Moment hierarchy for the mixed-spin (1/2, 1) Heisenberg model on a bond-depleted simple cubic lattice, J = (1, 1, 1, 1)

Spins 1/2 (A sites) and 1 (B sites) sit on an infinite simple cubic lattice with 2/9 of its bonds removed. Its 3D cell has six sites (A1 to A4, B1, B2), and A2(1,0,0) is A2 shifted by (1,0,0) cells. Each cell's 14 bonds form four symmetry classes:
class 1, J₁ = 1: A1–A2, A1–A2(1,0,0), A3–A4, A3–A4(−1,0,0) (making chains)
class 2, J₂ = 1: A1–B2(0,0,−1), A2–B1(−1,1,0), A3–B1, A4–B2(1,1,0) (making three-site paths)
class 3, J₃ = 1: A1–B1, A2–B2(0,1,−1), A3–B2, A4–B1(0,1,0) (making three-site paths)
class 4, J₄ = 1: A1–A4(0,0,−1), A2–A3 (making dimers)
H = Σ J Sᵢ·Sⱼ counts each bond once, with ħ = 1. Bound the ground-state energy per site, e.

Bounds and proved ranges are rounded outwards (lower ends down, upper ends up). Gaps and percentages come from the printed numbers.

Let c₁, c₂, c₃, c₄ be the means of ⟨S·S⟩ over each class. Then e = (2/3)c₁ + (2/3)c₂ + (2/3)c₃ + (1/3)c₄. Squares give a first bound. Their four-spin terms cancel by S×S = iS, and an unbonded pair is given its extreme S·S.
Let S be A1's spin, and L₁ the sum over A2, A2(1,0,0), L₂ the spin of B2(0,0,−1), L₃ the spin of B1 and L₄ the spin of A4(0,0,−1). For U = −3.57 S − 0.23 L₁ − 0.5 L₂ − 0.5 L₃ − 0.23 L₄ + iS×(0.46 L₁ + L₂ + L₃ + 0.46 L₄) and V = 1.78 + S·(0.46 L₁ + L₂ + L₃ + 0.46 L₄),
  0 ≤ U†·U + V² = 12.727075 + 6.141 S·L₁ + 12.27 S·L₂ + 12.27 S·L₃ + 6.141 S·L₄ + 0.2116 L₁² + 0.92 L₁·L₂ + 0.92 L₁·L₃ + 0.4232 L₁·L₄ + L₂² + 2L₂·L₃ + 0.92 L₂·L₄ + L₃² + 0.92 L₃·L₄ + 0.2116 L₄².
On average S·L₁ = 2c₁, S·L₂ = c₂, S·L₃ = c₃, S·L₄ = c₄, L₁² ≤ 2, L₁·L₂ ≤ 1, L₁·L₃ ≤ 1, L₁·L₄ ≤ 0.5, L₂² = 2, L₂·L₃ ≤ 1, L₂·L₄ ≤ 0.5, L₃² = 2, L₃·L₄ ≤ 0.5 and L₄² = 0.75, so 12.282 c₁ + 12.27 c₂ + 12.27 c₃ + 6.141 c₄ ≥ −22.280575.
Multiplying by 0.05428 gives e ≥ −1.20939 + R, with the remainder R = −0.0000003 c₁ + 0.00066 c₂ + 0.00066 c₃ − 0.0000002 c₄ (rounded away from zero). Since c₁ ≤ 1/4, c₂ ≥ −1, c₃ ≥ −1 and c₄ ≤ 1/4, R ≥ −0.00133. So e ≥ −1.2108.

Any state bounds e from above. These repeat a unit along the given cell vectors, perhaps with commuting or disjoint gates on top, so that interval arithmetic can evaluate them on the infinite lattice.
optimized unit | repeated by | e ≤
twelve unentangled spins | (1,0,0) (0,2,0) (0,0,1) | −0.9166
twelve spins with 28 commuting gates exp(−iθSᶻSᶻ), one a bond, in local axes | (1,0,0) (0,2,0) (0,0,1) | −1.0871
two 12-site clusters | (2,0,0) (1,−2,0) (0,0,1) | −1.0216
two 12-site clusters joined by three 4-site, two 3-site and three 2-site gates | (2,0,0) (1,−2,0) (0,0,1) | −1.0894

The matrix ⟨P†Q⟩ over any list of operators is positive semidefinite in every state. A ground state averaged over symmetries keeps its energy, so entries can be equated under translations and 4 point operations, and many vanish or coincide by spin symmetries and time reversal. Optimizing over the remaining entries, or moments, is a semidefinite program, whose dual certificate is verified in interval arithmetic. Lists are centred on A1 and B1, with 1 included, and reach is the sum of an operator's sites' distances from the centre, in bonds. For example, with A1, A2, B2(0,0,−1) as sites 0 to 2, the matrix's real part, summed over components, includes
P \ Q | S₀ | S₁ | S₂ | iS₀×S₁ | iS₀×S₂
S₀ | 3/4 | c₁ | c₂ | −c₁ | −c₂
S₁ | c₁ | 3/4 | ⟨S₁·S₂⟩ | c₁ | 0
S₂ | c₂ | ⟨S₁·S₂⟩ | 2 | 0 | c₂
iS₀×S₁ | −c₁ | c₁ | 0 | 3/8 − (1/2)c₁ | (1/2)⟨S₁·S₂⟩
iS₀×S₂ | −c₂ | 0 | c₂ | (1/2)⟨S₁·S₂⟩ | 1 − (1/2)c₂

rung | operators added (how many at each centre) | moments | e ≥ | relative gap to −1.0894 | uncertified c₁, c₂, c₃, c₄ | seconds
1 | Sᵢ to reach 1 (6+5) | 16 | −2.3830 | 119% | −0.750, −1.225, −1.225, −0.750 | <0.1
2 | Sᵢ to reach 2 (21+19) | 98 | −2.3830 | 119% | −0.750, −1.225, −1.225, −0.750 | <0.1
3 | Sᵢ·Sⱼ on bonds to reach 3 (23+20) | 282 | −1.5244 | 40% | −0.438, −0.815, −0.815, −0.438 | <0.1
4 | Sᵢ×Sⱼ on bonds to reach 1 (5+4) | 282 | −1.2236 | 12% | −0.292, −0.699, −0.698, −0.293 | <0.1
5 | rank-2 SᵢSⱼ on bonds to reach 1 (5+4) | 282 | −1.2236 | 12% | −0.292, −0.699, −0.698, −0.293 | <0.1
6 | products of spins two steps apart to reach 2 (75+60) | 1201 | −1.1678 | 7.2% | −0.266, −0.676, −0.675, −0.269 | 0.8
7 | three-spin products to reach 2 (40+24) | 1205 | −1.1669 | 7.1% | −0.267, −0.675, −0.674, −0.270 | 1
8 | Sᵢ to reach 3 (55+51); Sᵢ×Sⱼ on bonds to reach 3 (23+20); rank-2 SᵢSⱼ on bonds to reach 3 (23+20) | 2911 | −1.1410 | 4.7% | −0.267, −0.654, −0.654, −0.271 | 6
Rank 2 is the symmetric traceless part of the tensor product, and pairs two steps apart get all three products. Three-spin products live on connected triples, as Sᵢ(Sⱼ·Sₖ) and Sᵢ·(Sⱼ×Sₖ). The levels of a five-arm star require 2c₁ + c₂ + c₃ + c₄ ≥ −2.25, but rungs 1, 2, 3, 4 and 5 have −4.700, −4.700, −2.944, −2.274 and −2.274. Rung 6 has −2.152.

Starting from rung 7's −1.1669, each group of operators is either dropped or extended by one shell, and the extensions' gains were used to choose rung 8:
operators | e ≥ if dropped | next reach (how many) | moments | e ≥ if extended
Sᵢ | −1.1757 | 3 (55+51) | 2427 | −1.1471
Sᵢ·Sⱼ on bonds | −1.1691 | 5 (75+70) | 2826 | −1.1651
Sᵢ×Sⱼ on bonds | −1.1681 | 3 (23+20) | 2164 | −1.1485
rank-2 SᵢSⱼ on bonds | −1.1669 | 3 (23+20) | 2164 | −1.1669
products of spins two steps apart | −1.2000 | not run | – | –
three-spin products | −1.1678 | 3 (112+88) | 2586 | −1.1481
Dropping products of spins two steps apart costs most, 0.0331 or 43% of that rung's gap. Of the extensions that were run, that of Sᵢ gains most, 0.0198 or 26% of that rung's gap. Adding Sᵢ·Sⱼ on bonds gained 0.8586 at first, but only 0.0022 of that is lost by dropping them now.

Rung 8 raises the −1.2108 worked out above to −1.1410, with a separate certificate that isn't printed. So −1.1410 ≤ e ≤ −1.0894, which is 0.1728 to 0.2244 below the unentangled state's −0.9166. Quantum Monte Carlo on 1152 sites at temperature 1/20 gives an uncertified −1.1082 ± 0.0002, 64% of the way from the lower bound to the upper. Minimizing and maximizing a mean under rung 7 and e ≤ −1.0894 bounds it too.
symmetry-averaged mean | rung 8, uncertified | best trial state | proved range
c₁ | −0.267 | −0.242 | −0.381 to −0.104
c₂ | −0.654 | −0.635 | −0.859 to −0.422
c₃ | −0.654 | −0.634 | not run
c₄ | −0.271 | −0.245 | −0.461 to −0.054
S·S on A1–A3 (2 steps) | 0.219 | not run | ≥ 0.079
S·S on A1–A1(1,0,0) (2 steps) | 0.195 | not run | ≥ −0.093
S·S on A1–B2(1,0,−1) (3 steps) | −0.417 | not run | −0.836 to 0.169
S·S on A1–A4 (3 steps) | −0.199 | not run | not run
S·S on A1–A4(0,−1,−1) (4 steps) | 0.206 | not run | not run

At other values of J₃, rung 7 and a state with commuting gates, its repeating unit and angles chosen afresh for each row, give these bounds, beside the rung's uncertified means:
J₃ | e ≥ | e ≤ | relative gap | c₁ | c₂ | c₃ | c₄ | S·S on A1–A3
0.25 | −0.8788 | −0.8181 | 7.4% | −0.28 | −0.79 | −0.45 | −0.28 | 0.20
0.5 | −0.9622 | −0.8984 | 7.1% | −0.28 | −0.75 | −0.54 | −0.28 | 0.22
0.75 | −1.0592 | −0.9887 | 7.1% | −0.27 | −0.71 | −0.62 | −0.28 | 0.22
1.25 | −1.2832 | −1.1923 | 7.6% | −0.26 | −0.64 | −0.72 | −0.26 | 0.22
1.5 | −1.4066 | −1.3027 | 8.0% | −0.24 | −0.60 | −0.76 | −0.25 | 0.22
2 | −1.6694 | −1.5355 | 8.7% | −0.22 | −0.54 | −0.81 | −0.22 | 0.21